Raising a lower bound a few operators at a time: 6 electrons in 5 orbitals of the singlet CC[C]Cl with its C1–C2 bond stretched to 3.40 Å

The singlet C₃H₅Cl (SMILES CC[C]Cl, with its heavy atoms numbered from the left), with its C1–C2 bond stretched from 1.52 to 3.40 Å. Bond lengths in Å: C1–H6 1.09. We keep 6 electrons in 5 atom-centred combinations of RHF/6-31G orbitals, and freeze the other 34. They are 1 = sp(C1→H6), 2 = s(H6), 3 = sp(C1→C2), 4 = sp(C2→C1), 5 = sp(C3).

Let a_p and b_p remove an up and a down electron from orbital p, and E_pq = a_p†a_q + b_p†b_q. Then H = Σ h_pq E_pq + ½ Σ (pq|rs) (E_pq E_rs − δ_qr E_ps) is defined by these rounded integrals, with h_pq = h_qp and (pq|rs) = (qp|rs) = (rs|pq). Any others are set to zero. That can drop small repulsion integrals, apart from their mean field, which we add to h. With that and the rounding, this H is only a model of the active space. Energies are in millihartree.
h11 = −1882, h22 = −1560, h33 = −1724, h44 = −1515, h55 = −1723, h12 = −424, h13 = −70, h14 = 5, h15 = 2, h23 = 24, h24 = −1, h25 = 1, h34 = −3, h35 = −10, h45 = 78
(11|11) = 791, (11|22) = 490, (11|33) = 554, (11|44) = 178, (11|55) = 110, (22|22) = 822, (22|33) = 345, (22|44) = 149, (22|55) = 102, (33|33) = 555, (33|44) = 212, (33|55) = 126, (44|44) = 589, (44|55) = 254, (55|55) = 684
(12|12) = 13, (13|13) = 56, (23|23) = 6, (34|34) = 5, (45|45) = 2
(11|12) = 5, (11|13) = 7, (11|24) = −2, (11|34) = −19, (11|35) = −8, (11|45) = 3, (22|12) = 23, (22|13) = −3, (22|23) = −27, (22|24) = −6, (22|25) = −2, (22|34) = −5, (22|35) = −3, (22|45) = 2, (33|12) = −10, (33|13) = 17, (33|14) = −2, (33|23) = 12, (33|34) = −11, (33|35) = −7, (33|45) = 3, (44|13) = 10, (44|23) = 6, (44|34) = −12, (44|35) = −3, (55|13) = 4, (55|23) = 2, (55|34) = −5, (55|35) = −3, (55|45) = −2
(12|23) = −3, (13|14) = −5, (13|15) = −2, (13|23) = 2

E₀ is the lowest energy of this finite-basis H for 6 electrons with total spin 0. ⟨H⟩ is linear in the moments γ_pq = ⟨E_pq⟩ and Γ(pq|rs) = ⟨E_pq E_rs⟩ − δ_qr γ_ps, the spin-free one- and two-electron reduced density matrices (RDMs). As H is real, we can take the state to be real, with γ_pq = γ_qp and Γ(pq|rs) = Γ(rs|pq) = Γ(qp|sr). Minimizing ⟨H⟩ over all values of the moments that meet a chosen set of necessary conditions is a semidefinite program, and gives a lower bound (the variational 2-RDM method, or bootstrap).

Our operators are the excitations E_pq, the triplet excitations M_pq = √6 b_p†a_q, the singlet pairs S_pq = b_q a_p + b_p a_q, the triplet pairs T_pq = √6 a_q a_p, the hole pairs S† and T†, and c_p = √2 a_p and c†. The square roots only clear fractions. Averaging a state over all directions of its spin leaves γ and Γ unchanged, so we always do so, for trial states too. Then γ and Γ determine the averages of our operators' products. Normal ordering gives
⟨E_pq†E_rs⟩ = δ_pr γ_qs + Γ(qp|rs)
⟨M_pq†M_rs⟩ = 3δ_pr γ_qs − Γ(qp|rs) − 2Γ(qs|rp)
⟨S_pq†S_rs⟩ = Γ(pr|qs) + Γ(ps|qr)
For holes, add 2δ_pq w_rs + 2δ_rs w_pq − δ_ps w_rq − δ_rq w_ps to each Γ(pq|rs), where w = δ − γ.

The N-representability conditions that we impose are:
- Sum rules, two for the number of electrons and one for the total spin: Σ γ_pp = 6, Σ_r Γ(pq|rr) = 5γ_pq and Σ_r Γ(pr|rq) = −γ_pq.
- Box bounds: 0 ≤ γ_pp ≤ 2, 0 ≤ Γ(pp|qq) ≤ 4, and any other γ is within ±1 and Γ within ±2.
- ⟨A†A⟩ ≥ 0 for each single operator A above.
- The square O†O has ⟨O†O⟩ ≥ 0 for every real combination O of the operators in a chosen basis, so that their moment matrix ⟨A†B⟩ is positive semidefinite. It has a block for each type of operator, and the constant 1 counts as type E. Complete blocks give the P (S, T), Q (S†, T†) and G (E, M) conditions.

This H is small enough to diagonalize, so we do that first. To make a trial state, we take the main kets of the exact lowest state, and optimize and round their amplitudes. This trial state, which we don't normalize, gives an upper bound. In its kets, pq creates the singlet pair a_p†b_q† + a_q†b_p†, and pp creates a_p†b_p†.
ψ = 50|12 34 55⟩ + 46|11 34 55⟩ + 35|22 34 55⟩ + 17|11 44 55⟩ + 15|12 44 55⟩ + 13|11 35 44⟩ + 13|12 35 44⟩ + 12|12 33 55⟩ + 11|11 33 55⟩ + 10|22 35 44⟩ + 9|22 33 55⟩ + 9|22 44 55⟩ − 6|11 33 45⟩ − 6|12 33 45⟩ − 5|11 24 55⟩ − 5|22 33 45⟩ + 3|13 24 55⟩ + 3|14 22 55⟩
Its energy is U ≈ −7109.872, and its correlation energy, counted from the determinant of its most occupied natural orbitals, is 110. The orbitals hold 1.12, 0.89, 0.99, 1.08 and 1.92 electrons. By the gap we mean U minus the lower bound, and by a gain or loss a rise or fall of the lower bound. We also solve with complete blocks beforehand, and use that bound and E₀ to judge our progress and decide when to stop.

We start with these operators in the basis:
Complete blocks: S, T
The bound is then −7621.

At each step we look for single operators or small groups that would rule out the current minimizer, and shortlist them, mainly by cheap estimates that use ψ. We try each candidate by solving again, and keep the one that raises the bound most per operator. Those that we show or work through are picked afterwards: the winner, and a sample that favours large gains and violations. Choices are made before rounding, and ties or very near ties are broken arbitrarily. Gains, losses and computed bounds follow from the rounded gaps, so a very small gain or loss shows as zero. Moments, matrix entries, weights and other diagnostics are each rounded from unrounded values, so they can disagree in the last digits, or show as zero when small. Numbers are computed in floating point unless they are called proved. Proved bounds are rounded outwards, and the windows between them come from the printed numbers, as do percentages. By the minimizer we mean the optimal moments, taken near their analytic centre if they aren't unique.

The dual solution is a certificate: it writes ⟨H⟩ as the bound plus nonnegative terms, such as weighted squares. A term's slack is its value in ψ, so the slacks add up to the gap and show where the bound, or ψ, falls short. In a tight certificate, an operator's square can therefore have a large weight only if the operator nearly annihilates ψ. A certificate's split into squares isn't unique, so squares that we quote in different places can come from different splits. If a square averages to −v at the minimizer, forcing it up to zero should raise the bound by about kv²/2, where k is its stiffness. A new operator often gains more than that, since it allows other squares too. One extra solve gives the stiffness of every square: 1/k = gᵀ(∇²Φ)⁻¹g, where g is the gradient of that average with respect to the independent moments, and Φ = −μ Σ log det is the interior-point solver's barrier, summed over the blocks and scalar inequalities, at the central path's point with μ = gap/200.

Step 1. The gap is 511. We try 22 candidates, and show 6.
Terms with most slack, taking at most one from each block: the square of S22 + 0.56 S11 − 0.36 S23 + 0.25 S12 + … with weight 37 has 102; the square of M14 with weight 62 has 86.
The off-diagonal moments that lower the minimizer's energy most, relative to ψ, are γ45 = −0.86 (−0.26 in ψ; coefficient 156 in ⟨H⟩, counting every term with this moment), Γ(13|13) = −0.46 (0.00 in ψ; coefficient 56 in ⟨H⟩) and Γ(13|33) = −0.57 (0.00 in ψ; coefficient 34 in ⟨H⟩).
add | lowest eigenvector of the enlarged matrix | eigenvalue −v | eigenvector's square in ψ | k | kv²/2 | gain
E11, E44 | 0.7 E44 − 0.7 E11 | −0.45 | 0.25 | 570 | 58 | 48
M14, M24 | 0.7 M14 + 0.7 M24 | −3.0 | 0.05 | 50 | 225 | 161
M14, M24, M33 | 0.7 M24 + 0.6 M14 − 0.4 M33 | −4.0 | 0.47 | 10 | 80 | 162
M14, M24, M53 | 0.7 M24 + 0.6 M14 − 0.4 M53 | −3.8 | 0.05 | 5.5 | 40 | 161
M32, M42, M43 | 0.7 M32 + 0.6 M42 − 0.4 M43 | −3.5 | 0.56 | 5.2 | 32 | 22
S12†, S22† | 0.7 S22† + 0.7 S12† | −1.6 | <0.01 | 190 | 243 | 142
We keep M14 and M24. The operator M24 + 1.1 M14 puts an electron into the bonding combination of s(H6) and sp(C1→H6), φ2 + 1.1φ1 (where φ_p is orbital p), which already holds 1.98 electrons. So its square averages to only 0.064 in ψ, against 1.9 for M24 alone. The new certificate has M24 in the square of M14 + 0.6 M24, with weight 78.

Step 2. The gap is 350. We try 28 candidates, and show 7.
Terms with most slack: the square of S22 − 0.35 S23 + 0.23 S33 + 0.18 S11 + … with weight 50 has 62; the square of T24 + 0.94 T13 + 0.73 T25 + 0.7 T14 + … with weight 5.0 has 47; the square of S22† with weight 37 has 40.
Off the diagonal, the energy is lowered most by γ45 = −0.92 (−0.26 in ψ; coefficient 156 in ⟨H⟩), γ13 = 0.32 (0.03 in ψ; coefficient −140 in ⟨H⟩), Γ(13|13) = −0.35 (0.00 in ψ; coefficient 56 in ⟨H⟩) and Γ(22|23) = 0.22 (−0.02 in ψ; coefficient −54 in ⟨H⟩).
The minimizer has Γ(12|31) = 0.82 (0.05 in ψ; coefficient 0 in ⟨H⟩) and γ22 = 1.05 (0.89 in ψ). For A = S22†, B = S12† and C = S13†,
⟨A†A⟩ = 4 − 4γ22 + 2Γ(22|22) = 0
⟨A†B⟩ = −2γ12 + 2Γ(12|22) = −1.46, ⟨B†B⟩ = 2 − γ11 − γ22 + Γ(11|22) + Γ(12|21) = 0.66
⟨A†C⟩ = 2Γ(12|32) = 0.33, ⟨B†C⟩ = −γ23 + Γ(11|23) + Γ(12|31) = 0.89, ⟨C†C⟩ = 2 − γ11 − γ33 + Γ(11|33) + Γ(13|31) = 0.24
So O = A + 0.9B − 0.6C has ⟨O†O⟩ = −3.4, against 0.15 in ψ.
Adding S12†, S13† and S22† would give the enlarged matrix the lowest eigenvalue −1.6, whose eigenvector's square has stiffness 180, which suggests a gain of 230. They gain 78.
Other candidates:
add | eigenvector | −v | in ψ | k | kv²/2 | gain
E13, E22, E33 | 0.7 E22 − 0.5 E33 − 0.5 E13 | −1.0 | 0.28 | 380 | 190 | 75
M15 | 0.7 M15 − 0.6 M24 − 0.3 M14 | −0.86 | 1.4 | 10 | 4 | 3
M15, M25 | 0.7 M15 + 0.6 M25 − 0.3 M14 − 0.2 M24 | −2.9 | 0.06 | 20 | 84 | 73
M15, M25, M55 | 0.6 M15 + 0.6 M25 − 0.4 M55 − 0.3 M14 + … | −3.7 | 0.08 | 2.1 | 14 | 75
M25 | 0.8 M14 − 0.6 M25 + 0.1 M24 | −0.89 | 1.5 | 13 | 5 | 4
M54 | 0.8 M14 + 0.5 M24 − 0.3 M54 | −0.13 | 0.088 | 17 | <1 | 1
We keep M15 and M25. The operator M25 + 1.1 M15 puts an electron into the bonding combination of s(H6) and sp(C1→H6), φ2 + 1.1φ1, which already holds 1.98 electrons. So its square averages to only 0.12 in ψ, against 3.2 for M25 alone. The new certificate has M25 in the square of M15 + 0.84 M25 + …, with weight 37.

Step 3. The gap is 276.6. We try 27 candidates, and show 12.
(a) The minimizer has Γ(11|24) = 0.51 (−0.02 in ψ; coefficient −4 in ⟨H⟩) and Γ(12|42) = 0.18 (−0.01 in ψ; coefficient 0 in ⟨H⟩). For A = M14, B = M12 and C = M24,
⟨A†A⟩ = 3γ44 − 2Γ(11|44) − Γ(14|41) = 0.89
⟨A†B⟩ = 3γ24 − 2Γ(11|24) − Γ(12|41) = −0.93, ⟨B†B⟩ = 3γ22 − 2Γ(11|22) − Γ(12|21) = 0.66
⟨A†C⟩ = −2Γ(12|44) − Γ(14|42) = −1.21, ⟨B†C⟩ = −3Γ(12|42) = −0.54, ⟨C†C⟩ = 3γ44 − 2Γ(22|44) − Γ(24|42) = 1.64
So O = A + 0.9B + 0.7C has ⟨O†O⟩ = −1.8, against 0.82 in ψ.
Adding M12 would give eigenvalue −0.79 and stiffness 13, so we expect 4.1. It gains 7.8.
(b) The minimizer has γ45 = −0.85 (−0.26 in ψ; coefficient 156 in ⟨H⟩), γ44 = 1.01 and Γ(45|54) = −0.83. For O = E54 + 0.6,
⟨O†O⟩ = [γ44 + Γ(45|54)] + 0.36 + 1.2γ45 = 0.18 + 0.36 − 1.02 = −0.48, against 0.14 in ψ.
Adding the constant and E54 would give eigenvalue −0.36 and stiffness 960, so we expect 62. They gain 36.6.
(c) The minimizer has Γ(44|45) = 0.06 (−0.23 in ψ; coefficient 0 in ⟨H⟩), γ55 = 1.83, Γ(44|44) = 0.02 and Γ(44|55) = 1.67. For O = S44† − S45†,
⟨O†O⟩ = [4 − 4γ44 + 2Γ(44|44)] + [2 − γ44 − γ55 + Γ(44|55) + Γ(45|54)] − 2[2Γ(44|45) − 2γ45] = 0.00 + 0.00 − 3.64 = −3.64, against 0.02 in ψ.
Adding S44† and S45† would give eigenvalue −1.8 and stiffness 46, so we expect 75. They gain 77.3.
Gains from other candidates: M32 → 2.9; M34 → 5.3; M35 → 4.4; M41 → 0.6; M42 → 0.6; M51 → 0.2; M55 → 1.2; T34† and T35† → 35.2; c4† and c5† → 37.7.
We keep S44† and S45†.

Step 4. The gap is 199.3. We try 39 candidates, and show 9.
Slack in each block or other part of the certificate, leaving out any that rounds to zero: single operators 12, M 8, S 128, S† 1, T 50.
Terms with most slack: the square of S22 − 0.52 S13 − 0.28 S23 + 0.27 S11 + … with weight 59 has 59; the square of T13 − 0.48 T23 + 0.17 T12 − 0.11 T14 + … with weight 64 has 32.
Off the diagonal, the energy is lowered most by γ13 = 0.34 (0.03 in ψ; coefficient −140 in ⟨H⟩), γ45 = −0.40 (−0.26 in ψ; coefficient 156 in ⟨H⟩), Γ(22|23) = 0.22 (−0.02 in ψ; coefficient −54 in ⟨H⟩) and Γ(13|13) = −0.20 (0.00 in ψ; coefficient 56 in ⟨H⟩).
The minimizer has Γ(25|34) = −1.10 (0.00 in ψ; coefficient 0 in ⟨H⟩). For A = S45† and B = S23†,
⟨A†A⟩ = 2 − γ44 − γ55 + Γ(44|55) + Γ(45|54) = 0
⟨A†B⟩ = Γ(24|35) + Γ(25|34) = −0.22, ⟨B†B⟩ = 2 − γ22 − γ33 + Γ(22|33) + Γ(23|32) = 0.76
So O = A + 0.3B has ⟨O†O⟩ = −0.064, against 0.083 in ψ.
Adding S23† would give eigenvalue −0.075 and stiffness 16, so we expect less than 0.1. It gains 0.1.
Other candidates:
add | eigenvector | −v | in ψ | k | kv²/2 | gain
E22, E33 | 0.7 E22 − 0.7 E33 | −0.42 | 0.25 | 190 | 17 | 17.0
M21 | 0.6 M15 + 0.5 M25 + 0.5 M21 + 0.3 M14 + … | −0.51 | 0.48 | 9.0 | 1.2 | 1.5
M32 | 0.6 M15 − 0.6 M32 + 0.5 M25 + 0.04 M14 + … | −0.66 | 0.52 | 4.1 | 0.9 | 1.5
M41 | 0.5 M15 − 0.5 M41 + 0.4 M25 − 0.4 M14 + … | −0.51 | 0.43 | 1.4 | 0.2 | 0.1
M43, M53 | 0.7 M53 − 0.6 M43 − 0.3 M24 − 0.2 M25 + … | −3.3 | 0.05 | 2.2 | 12 | 14.0
M51 | 0.7 M51 − 0.5 M15 − 0.4 M25 − 0.2 M24 + … | −1.8 | 0.09 | 0.85 | 1.4 | 0.5
S55† | 0.7 S55† − 0.6 S45† + 0.3 S44† | −2.0 | <0.01 | 8.1 | 16 | 14.3
T25†, T35† | 0.7 T25† − 0.7 T35† | −1.0 | 0.06 | 15 | 7.5 | 4.3
We keep S55†, which puts a singlet pair into sp(C3). Since S55† puts an electron into the nearly full sp(C3), it nearly annihilates ψ, and its square averages to about 0 there. The new certificate has S55† in the square of S55† − 0.05 S45† + …, with weight 150, and its cross terms with S55† supply 31 of the coefficient 156 of γ45 in ⟨H⟩.

Step 5. The gap is 185.0. We try 38 candidates, and show 6.
Gains from some candidates: E32, E44 and E55 → 6.3; M12 → 6.5; M32 → 5.7; M34 → 7.8; S14† and S34† → 11.8; S34† → 6.6.
A larger group can help where its members can't. So when progress is slow, we may also add many of a block's operators at once, and repeatedly drop those that the certificate needs least. Of the groups along the way that are small enough for one step (never over 14) and keep over 15% of the gain that the pruning starts with, we take the one that gains most per operator. Blocks that are hardly violated or lack fewer than four operators are left out. A dash means that the operators added gain too little to be worth pruning, or that pruning left no such group.
block | lowest eigenvalue if complete | missing operators | gain from all | group left by pruning | its gain | per operator
E | −5.0 | 26 | 175.1 | 1, E11, E12, E13, E21, E22, E23, E31, E33, E34, E43, E44, E45 | 132.3 | 10.2
M | −8.1 | 21 | 132.1 | M11, M13, M21, M22, M23, M32, M33, M34, M35, M41, M42, M43, M51 | 105.3 | 8.1
S† | −3.3 | 12 | 113.9 | S11†, S12†, S13†, S22†, S23†, S33†, S34† | 88.1 | 12.6
T† | −2.0 | 10 | 26.2 | T13†, T14†, T24†, T25†, T34† | 15.7 | 3.1
c† | −0.34 | 5 | 2.8 | – | – | –
We keep S11†, S12†, S13†, S22†, S23†, S33† and S34†.

Step 6. The gap is 96.9. We try 31 candidates, and show 7.
Terms with most slack: the square of T13 − 0.45 T23 − 0.27 T14 + 0.27 T24 + … with weight 43 has 27; the square of S13 − 0.3 S14 − 0.28 S23 − 0.21 S15 + … with weight 40 has 10.
Off the diagonal, the energy is lowered most by Γ(13|44) = −0.63 (0.03 in ψ; coefficient 20 in ⟨H⟩), Γ(11|35) = 0.82 (0.21 in ψ; coefficient −16 in ⟨H⟩), γ35 = 0.65 (0.18 in ψ; coefficient −20 in ⟨H⟩) and γ45 = −0.30 (−0.26 in ψ; coefficient 156 in ⟨H⟩).
The minimizer has Γ(13|25) = −0.32 (0.00 in ψ; coefficient 0 in ⟨H⟩) and Γ(22|33) = 1.41 (0.89 in ψ). For A = M15, B = M32 and C = M25,
⟨A†A⟩ = 3γ55 − 2Γ(11|55) − Γ(15|51) = 2.35
⟨A†B⟩ = −2Γ(13|25) − Γ(15|23) = 0.90, ⟨B†B⟩ = 3γ22 − 2Γ(22|33) − Γ(23|32) = 0.51
⟨A†C⟩ = −2Γ(12|55) − Γ(15|52) = −2.80, ⟨B†C⟩ = −3Γ(23|25) = 0.50, ⟨C†C⟩ = 3γ55 − 2Γ(22|55) − Γ(25|52) = 3.36
So O = A − B + 0.8C has ⟨O†O⟩ = −2.1, against 1.4 in ψ.
Adding M32 would give eigenvalue −0.78 and stiffness 1.5, so we expect 0.5. It gains 0.6.
Other candidates:
add | eigenvector | −v | in ψ | k | kv²/2 | gain
E22, E33 | 0.7 E33 − 0.7 E22 | −0.35 | 0.24 | 290 | 18 | 19.3
M34 | 0.7 M34 − 0.5 M14 − 0.3 M24 + 0.3 M15 + … | −1.4 | 0.28 | 3.6 | 3.5 | 2.9
S15† | 0.7 S15† − 0.5 S55† + 0.3 S22† + 0.3 S12† + … | −1.4 | 0.03 | 2.5 | 2.5 | 4.8
S25† | 0.7 S25† − 0.4 S55† + 0.4 S11† + 0.2 S12† + … | −1.2 | 0.02 | 3.0 | 2.2 | 6.9
S35† | 0.7 S35† + 0.5 S33† + 0.2 S12† + 0.2 S11† + … | −1.6 | 0.01 | 4.3 | 5.5 | 11.6
T13†, T25† | 0.8 T25† − 0.6 T13† | −0.88 | 0.35 | 22 | 8.5 | 7.7
We keep S35†, which puts a singlet pair into sp(C1→C2) and sp(C3).

Step 7. The gap is 85.3. We try 31 candidates, and show 8.
The minimizer has Γ(11|44) = 1.68 (1.22 in ψ) and Γ(25|34) = 0.22 (0.00 in ψ; coefficient 0 in ⟨H⟩). For A = M53, B = M14 and C = M24,
⟨A†A⟩ = 3γ33 − 2Γ(33|55) − Γ(35|53) = 0.06
⟨A†B⟩ = −Γ(14|35) − 2Γ(15|34) = −0.12, ⟨B†B⟩ = 3γ44 − 2Γ(11|44) − Γ(14|41) = 0.88
⟨A†C⟩ = −Γ(24|35) − 2Γ(25|34) = −0.21, ⟨B†C⟩ = −2Γ(12|44) − Γ(14|42) = −1.39, ⟨C†C⟩ = 3γ44 − 2Γ(22|44) − Γ(24|42) = 2.42
So O = A + 0.8B + 0.5C has ⟨O†O⟩ = −0.29, against 0.13 in ψ.
Adding M53 would give eigenvalue −0.16 and stiffness 3.2, so we expect less than 0.1. It gains 0.0.
Other candidates:
add | eigenvector | −v | in ψ | k | kv²/2 | gain
E22, E33 | 0.7 E22 − 0.7 E33 | −0.36 | 0.25 | 300 | 19 | 19.7
E31, E32 | 0.9 E32 − 0.4 E31 | −0.13 | 0.11 | 1300 | 11 | 11.7
M11 | 0.6 M15 − 0.5 M14 + 0.5 M25 − 0.2 M11 + … | −0.074 | 0.13 | 15 | <0.1 | 0.1
M34 | 0.7 M34 − 0.6 M14 − 0.4 M24 + 0.1 M15 + … | −1.9 | 0.27 | 8.5 | 15 | 6.3
M35 | 0.6 M15 + 0.5 M35 + 0.5 M25 + 0.2 M14 + … | −1.3 | 0.78 | 6.8 | 5.7 | 4.9
S25† | 0.7 S25† − 0.5 S35† − 0.3 S22† − 0.2 S33† + … | −0.89 | 0.026 | 19 | 7.5 | 9.3
T13†, T23† | 0.9 T13† + 0.4 T23† | −0.29 | 0.25 | 370 | 16 | 15.2
We keep E22 and E33. To see why E33 and E22 go together, note that E33|12 34 55⟩ = E22|12 34 55⟩. So this ket of ψ is annihilated by E33 − E22. Its square averages to 0.49 in ψ, against 1.1 for E33 alone. The new certificate has E22 in the square of E33 − 0.99 E22, with weight 54.

Step 8. The gap is 65.6. We try 50 candidates, and show 8.
Terms with most slack: the square of E33 − 0.99 E22 with weight 54 has 27; the square of T13 − 0.48 T14 − 0.24 T23 − 0.2 T15 + … with weight 10 has 10.
Off the diagonal, the energy is lowered most by Γ(13|44) = −0.78 (0.03 in ψ; coefficient 20 in ⟨H⟩), Γ(11|34) = 0.86 (0.58 in ψ; coefficient −38 in ⟨H⟩), γ45 = −0.33 (−0.26 in ψ; coefficient 156 in ⟨H⟩) and Γ(23|44) = −0.68 (−0.04 in ψ; coefficient 12 in ⟨H⟩).
The minimizer has Γ(13|55) = 0.90 (0.07 in ψ; coefficient 8 in ⟨H⟩) and Γ(23|55) = 0.56 (−0.08 in ψ; coefficient 4 in ⟨H⟩). For A = M15, B = M25 and C = M35,
⟨A†A⟩ = 3γ55 − 2Γ(11|55) − Γ(15|51) = 2.30
⟨A†B⟩ = −2Γ(12|55) − Γ(15|52) = −2.74, ⟨B†B⟩ = 3γ55 − 2Γ(22|55) − Γ(25|52) = 3.39
⟨A†C⟩ = −2Γ(13|55) − Γ(15|53) = −1.75, ⟨B†C⟩ = −2Γ(23|55) − Γ(25|53) = −1.22, ⟨C†C⟩ = 3γ55 − 2Γ(33|55) − Γ(35|53) = 2.67
So O = A + 0.8B + 0.7C has ⟨O†O⟩ = −2.4, against 1.5 in ψ.
Adding M35 would give eigenvalue −1.2 and stiffness 6.2, so we expect 4.5. It gains 4.6.
Other candidates:
add | eigenvector | −v | in ψ | k | kv²/2 | gain
E12 | 0.8 E33 − 0.6 E22 − 0.3 E12 | −0.15 | 0.067 | 6500 | 73 | 17.4
E21 | 0.8 E22 − 0.5 E33 − 0.4 E21 | −0.10 | 0.077 | 13000 | 65 | 17.3
E24 | 0.7 E33 − 0.7 E22 − 0.2 E24 | −0.047 | 0.26 | 450 | 0.5 | 1.5
M34 | 0.7 M34 − 0.5 M14 − 0.5 M24 + 0.2 M15 + … | −1.9 | 0.23 | 7.9 | 14 | 6.7
M54 | 0.6 M54 + 0.6 M14 + 0.4 M24 + 0.2 M15 + … | −0.41 | 0.10 | 1.7 | 0.1 | 0.2
S25† | 0.7 S25† − 0.5 S35† − 0.3 S33† + 0.2 S11† + … | −0.85 | 0.024 | 17 | 6.1 | 9.2
T14†, T24†, T35† | 0.7 T35† − 0.5 T14† − 0.5 T24† | −2.2 | 0.01 | 1.5 | 3.6 | 2.2
We keep E12, which moves an electron from s(H6) to sp(C1→H6).

Step 9. The gap is 48.2. We try 50 candidates, and show 9.
Slack by part: single operators 2.2, E 9.1, M 0.2, S 16.6, S† 3.9, T 16.2.
Terms with most slack: the square of E33 − 0.72 E22 − 0.4 E12 with weight 80 has 9; the square of T13 − 0.71 T14 − 0.66 T34 − 0.52 T24 + … with weight 4.2 has 9; the square of S23 + 0.98 S24 + 0.98 S35 − 0.89 S15 + … with weight 3.1 has 6.
Off the diagonal, the energy is lowered most by Γ(13|44) = −0.70 (0.03 in ψ; coefficient 20 in ⟨H⟩), Γ(11|34) = 0.90 (0.58 in ψ; coefficient −38 in ⟨H⟩) and γ45 = −0.34 (−0.26 in ψ; coefficient 156 in ⟨H⟩).
The minimizer has Γ(15|54) = 0.16 (−0.01 in ψ; coefficient 0 in ⟨H⟩) and Γ(25|54) = 0.13 (0.01 in ψ; coefficient 0 in ⟨H⟩). For A = M14, B = M55 and C = M24,
⟨A†A⟩ = 3γ44 − 2Γ(11|44) − Γ(14|41) = 1.36
⟨A†B⟩ = −Γ(14|55) − 2Γ(15|54) = −0.24, ⟨B†B⟩ = 3γ55 − 3Γ(55|55) = 0.27
⟨A†C⟩ = −2Γ(12|44) − Γ(14|42) = −1.62, ⟨B†C⟩ = −Γ(24|55) − 2Γ(25|54) = −0.18, ⟨C†C⟩ = 3γ44 − 2Γ(22|44) − Γ(24|42) = 1.96
So O = A + 0.9B + 0.8C has ⟨O†O⟩ = −0.45, against 0.24 in ψ.
Adding M55 would give eigenvalue −0.23 and stiffness 1.1, so we expect less than 0.1. It gains 0.1.
Other candidates:
add | eigenvector | −v | in ψ | k | kv²/2 | gain
E21 | 0.8 E22 − 0.5 E33 − 0.3 E21 + 0.2 E12 | −0.069 | 0.027 | 4500 | 11 | 7.0
E53 | 0.7 E53 − 0.5 E22 + 0.5 E33 − 0.2 E12 | −0.25 | 0.075 | 67 | 2.1 | 3.0
M13 | 0.6 M24 + 0.6 M14 + 0.4 M13 + 0.3 M25 + … | −0.23 | 0.18 | 65 | 1.7 | 2.0
M34 | 0.6 M34 − 0.5 M14 − 0.5 M24 + 0.2 M15 + … | −1.8 | 0.21 | 8.1 | 13 | 6.2
M35 | 0.6 M15 + 0.5 M25 + 0.5 M35 + 0.2 M14 + … | −1.1 | 0.70 | 6.3 | 3.8 | 4.1
M43 | 0.7 M43 − 0.6 M15 − 0.5 M25 + 0.04 M24 + … | −0.40 | 0.12 | 2.3 | 0.2 | 0.2
M54 | 0.6 M54 + 0.6 M14 + 0.5 M24 + 0.2 M15 + … | −0.38 | 0.10 | 1.8 | 0.1 | 0.1
S25† | 0.7 S25† − 0.5 S35† − 0.3 S33† − 0.2 S55† + … | −0.86 | 0.024 | 14 | 5.2 | 8.3
We keep S25†, which puts a singlet pair into s(H6) and sp(C3). Since S25† puts an electron into the nearly full sp(C3), it nearly annihilates ψ, and its square averages to only 0.043 there. The new certificate has S25† in the square of S25† − 0.2 S35† − 0.12 S13† + 0.11 S23† + …, with weight 26, and its cross terms with S25† supply −5.8 of the coefficient −20 of γ35 in ⟨H⟩.

Step 10. The gap is 39.9. We try 53 candidates, and show 7.
add | eigenvector | −v | in ψ | k | kv²/2 | gain
E21 | 0.8 E22 − 0.5 E33 − 0.3 E21 + 0.2 E12 | −0.068 | 0.028 | 4600 | 11 | 7.0
M13 | 0.6 M24 + 0.5 M14 + 0.4 M13 + 0.4 M25 + … | −0.20 | 0.19 | 64 | 1.3 | 1.7
M35 | 0.7 M15 + 0.6 M25 + 0.3 M14 + 0.2 M35 + … | −0.079 | 0.22 | 37 | 0.1 | 0.2
M53 | 0.7 M53 + 0.5 M14 + 0.5 M24 + … | −0.79 | 0.035 | 3.2 | 1.0 | 0.8
M54 | 0.7 M54 + 0.5 M15 + 0.4 M25 + 0.3 M14 + … | −1.6 | 0.12 | 0.34 | 0.4 | 1.2
T15†, T35† | 0.7 T35† − 0.7 T15† | −0.65 | 0.046 | 26 | 5.5 | 4.4
T25†, T35† | 0.7 T35† − 0.7 T25† | −0.53 | 0.061 | 27 | 3.8 | 4.3
We keep E21, which moves an electron from sp(C1→H6) to s(H6). The operator E21 − 1.1 E22 takes an electron from the antibonding combination of sp(C1→H6) and s(H6), φ1 − 1.1φ2, which holds only 0.02 electrons. So its square averages to only 0.068 in ψ, against 1.7 for E21 alone. The new certificate has E21 in the square of E22 − 0.74 E33 − 0.43 E21 + 0.31 E12, with weight 86.

In tables, O combines the new operators, and perhaps some already in the basis, so that its square has a negative average at the minimizer.

Steps 11 to 13, showing only what we keep:
step | gap | add | O | ⟨O†O⟩ | in ψ | gain
11 | 32.9 | E11 | E12 − 0.7 E11 − 0.7 E33 + 0.6 E22 | −0.056 | 0.071 | 5.2
12 | 27.70 | T14†, T34† | T34† + 0.6 T14† | −0.78 | 0.31 | 8.13
13 | 19.57 | T35†, T45† | T35† + T45† | −2.5 | 0 | 5.62

With 25 operators added, the bound is −7123.82 and the gap is 13.95. We stop here to keep the program small.

To judge what completing one block would gain, we can add up kv²/2 over the negative eigenvectors that it would have at the last minimizer:
block | lowest eigenvalue | Σ kv²/2 | gain
E | −0.72 | 1.7 | 8.60
M | −1.7 | 2.0 | 6.23
S† | −1.1 | 1.0 | 2.84
T† | −1.1 | 0.92 | 2.77
Completing every block, which gives all of P, Q and G, would leave a gap of 3.47. Adding the T1 and T2 conditions as well, ⟨O†O + OO†⟩ ≥ 0 for every cubic O, would leave 1.606.

A cheaper search takes the candidate with the highest score per operator at each step, without trying the others. Let −v be the lowest eigenvalue that the candidate's block would have at the minimizer, and s the average in ψ of that eigenvector's square. To offset the factors √6, we divide the violations in blocks M, T and T† by 3 before comparing them. From the same start, each score picks up to 14 operators, and stops sooner if it finds no candidate that fits. These are its picks, and the gap after each:
By the violation v: S44† and S45† → 436; S34† → 352; S15† → 349; S55† → 346; S33† → 343; S13† → 319; S35† → 307; S11† → 291.3; S12† → 190.2; S22† → 106.9; S23† → 77.2; S24† → 75.5; S25† → 73.0.
By the relative violation v/(v + s): T35† and T45† → 511; T12† → 504; T34† → 499; T15† → 495; T25† → 487; T14† → 482; T24† → 475; S12† and S22† → 303; S55† → 301; S11† → 231.4; S45† → 225.8; S44† → 181.7.
By their product v²/(v + s): S44† and S45† → 436; S34† → 352; S12† and S22† → 245.0; S55† → 236.8; S33† → 201.6; S13† → 168.1; S35† → 159.0; S15† → 146.5; S11† → 106.9; S23† → 77.2; S24† → 75.5; S25† → 73.0.
By the estimate kv²/2, capped at gap × v/(v + s): S12† and S22† → 369; S33† → 338; S11† → 273.5; T14† and T25† → 232.7; S23† → 207.4; S13† → 154.4; T13†, T15† and T24† → 123.6; T35† → 114.8; S34† → 99.7; T23† → 94.6.
The search above, which also added many operators at once and pruned them, left 96.9 after 14 operators.

The sum-of-squares certificate for the conditions that we chose, rounded to rational numbers and verified in exact arithmetic, proves E₀ ≥ −7123.82. These are some of its main squares:
weight | operator | slack
120 | E22 + 0.74 E12 − 0.65 E11 − 0.56 E21 + … | 1.0
83 | S12 − 0.66 S11 − 0.6 S22 − 0.06 S33 + … | 0.5
65 | S12† + 0.76 S11† + 0.54 S22† − 0.15 S23† + … | 0.8
63 | S13 − 0.81 S23 + 0.2 S22 − 0.11 S11 + … | 1.7
44 | S44 + 0.55 S45 − 0.38 S34 + 0.22 S33 + … | 0.7
37 | S22 − 0.73 S11 + 0.16 S23 − 0.06 S24 + … | 0.3
The operator E22 − 0.9 E21 takes an electron from the antibonding combination of s(H6) and sp(C1→H6), φ2 − 0.9φ1, which holds only 0.02 electrons. So its square averages to only 0.054 in ψ, against 1.2 for E22 alone.

With the trial state, we have proved −7123.82 ≤ E₀ ≤ −7109.87, a window of 13.95, or 13% of ψ's correlation energy. Our earlier diagonalization gave E₀ ≈ −7111.48, so the lower bound is off by 12.34 and the upper by 1.61.